Young-diagram inequalities for an SU(3) strip with three sites and two octagons per cell

For each n ∈ ℤ, the sites aₙ, bₙ and cₙ have three states (colours), P swaps two sites, and

H = Σₙ [−2 [P(aₙ, bₙ) + P(bₙ, cₙ₊₁)] + P(aₙ, cₙ) + P(cₙ, aₙ₊₂)].

Bound the ground-state energy per cell, e, in exact rationals.

Bounds and percentage ranges are rounded outwards (lower ends down, upper ends up), but values after ≈ are rounded to the nearest. The gap and percentages come from the printed bounds.

Averaged over n, let x = ⟨P(aₙ, bₙ) + P(bₙ, cₙ₊₁)⟩/2, y = ⟨P(aₙ, cₙ)⟩ and z = ⟨P(cₙ, aₙ₊₂)⟩, so that e = −4x + y + z. A block here is two groups of sites, with one coupling inside each and one between them. The sum P(A) of all swaps in a group equals Σ(column − row) over the boxes of its Young diagram, which has at most three rows and is written by row lengths. The swaps across are P(A; B) = P(A ∪ B) − P(A) − P(B), and α⊗β → γ gives the diagrams of A, B and A ∪ B. A block's lowest level, averaged over its images under the lattice's symmetries, is a linear inequality on the means, and a linear program combines these.

Single bonds give x ≤ 1, y ≥ −1 and z ≥ −1, so e ≥ −4 − 1 − 1 = −6. Such blocks of three, four, five or six gain nothing in x, y and z alone.

Bring in the uncoupled p = ⟨P(aₙ, aₙ₊₂) + P(cₙ, cₙ₊₂)⟩/2, which must cancel in the end:
- 2P(a₁, a₃; c₁) − P(a₁, a₃) is least for [11]⊗[1] → [111], at 2(−3 + 1) − (−1) = −3, tied with [2]⊗[1] → [21], so 2y + 2z − p ≥ −3.
- P(a₁, c₃; c₁, a₃) is least for [11]⊗[2] → [211], at −2 + 1 − 1 = −2, tied with [2]⊗[11] → [211] and [2]⊗[2] → [22], so y + p ≥ −1.
Then e = −4x + (1/3)(2y + 2z − p) + (1/3)(y + p) + (1/3)z ≥ −4 − 1 − 1/3 − 1/3 = −17/3 ≈ −5.6667. An optimal point is x = 1, y = −2/3, z = −1, p = −1/3.

Bring in the uncoupled q = ⟨P(aₙ, aₙ₊₁) + P(cₙ, cₙ₊₁)⟩/2, r = ⟨P(aₙ, cₙ₊₁)⟩ and t = ⟨P(aₙ, cₙ₊₂)⟩, which must cancel in the end:
- −2P(a₁, c₂; b₁) + P(a₁, c₂) is least for [11]⊗[1] → [21], at −2(0 + 1) + (−1) = −3, tied with [2]⊗[1] → [3], so −4x + r ≥ −3.
- P(a₁, c₁, a₃, c₃) is least in [211], at −1 − 2 + 1 = −2, so 2y + z + 2p + t ≥ −2.
- −2P(a₁, c₁; c₂) + P(a₁, c₁) is least for [11]⊗[1] → [21], at −2(0 + 1) + (−1) = −3, tied with [2]⊗[1] → [3], so y − 2q − 2r ≥ −3.
- −2P(a₁, a₂; c₃) + P(a₁, a₂) is least for [11]⊗[1] → [21], at −2(0 + 1) + (−1) = −3, tied with [2]⊗[1] → [3], so q − 2r − 2t ≥ −3.
Then e = −(76/25)x + (6/25)(−4x + r) + (8/25)(2y + 2z − p) + (4/25)(2y + z + 2p + t) + (1/25)(y − 2q − 2r) + (1/5)z + (2/25)(q − 2r − 2t) ≥ −76/25 − 18/25 − 24/25 − 8/25 − 3/25 − 1/5 − 6/25 = −28/5 = −5.6. An optimal point is x = 1, y = −3/5, z = −1, p = −1/5, q = 1/5, r = 1, t = 3/5.

All two-group blocks of up to six among nine consecutive sites (ordered a₁, b₁, c₁, a₂, …), with 17 unknowns, stay at −28/5. The uncoupled p, q, r and t were picked with hindsight, by trying subsets of the means in this program's certificate.

From above, take products of antisymmetrized blocks. A swap is −1 inside one, and between blocks its mean is the chance of equal colours. Periods of 1, 2, 3 and 4 cells were searched.
- Single sites, repeated every two cells: give colour 1 to a₁, b₁, c₂ and colour 2 to c₁, a₂, b₂. Then x = 1, y = 0 and z = 0, so e ≤ −4.
- Pairs: nothing lower was found.
- Up to three sites: nothing lower was found.

Numerically, weighted clusters of 9 sites certify e ≥ −5.019 (1 s for the best cluster tried), and a matrix-product state of bond dimension 32 certifies e ≤ −4.517 (8 s). The gap between the rational bounds −28/5 and −4 is 1.60, about 42% of the best upper bound's depth below the infinite-temperature energy of −2/3. By the numerical bounds, the rational lower bound's own error is 36 to 68% of that gap.

The matrix-product state has x = 0.944, y = −0.376, z = −0.366, p = 0.401, q = 0.103, r = 0.826 and t = 0.164 (uncertified). Its excess over −28/5, which includes its own error, is the sum of each inequality's slack times its multiplier:

inequality | slack | multiplier | product
x ≤ 1 | 0.056 | 76/25 | 0.170
−4x + r ≥ −3 | 0.050 | 6/25 | 0.012
2y + 2z − p ≥ −3 | 1.115 | 8/25 | 0.357
2y + z + 2p + t ≥ −2 | 1.848 | 4/25 | 0.296
y − 2q − 2r ≥ −3 | 0.766 | 1/25 | 0.031
z ≥ −1 | 0.634 | 1/5 | 0.127
q − 2r − 2t ≥ −3 | 1.123 | 2/25 | 0.090

These products, from the rounded means, add up to 1.083.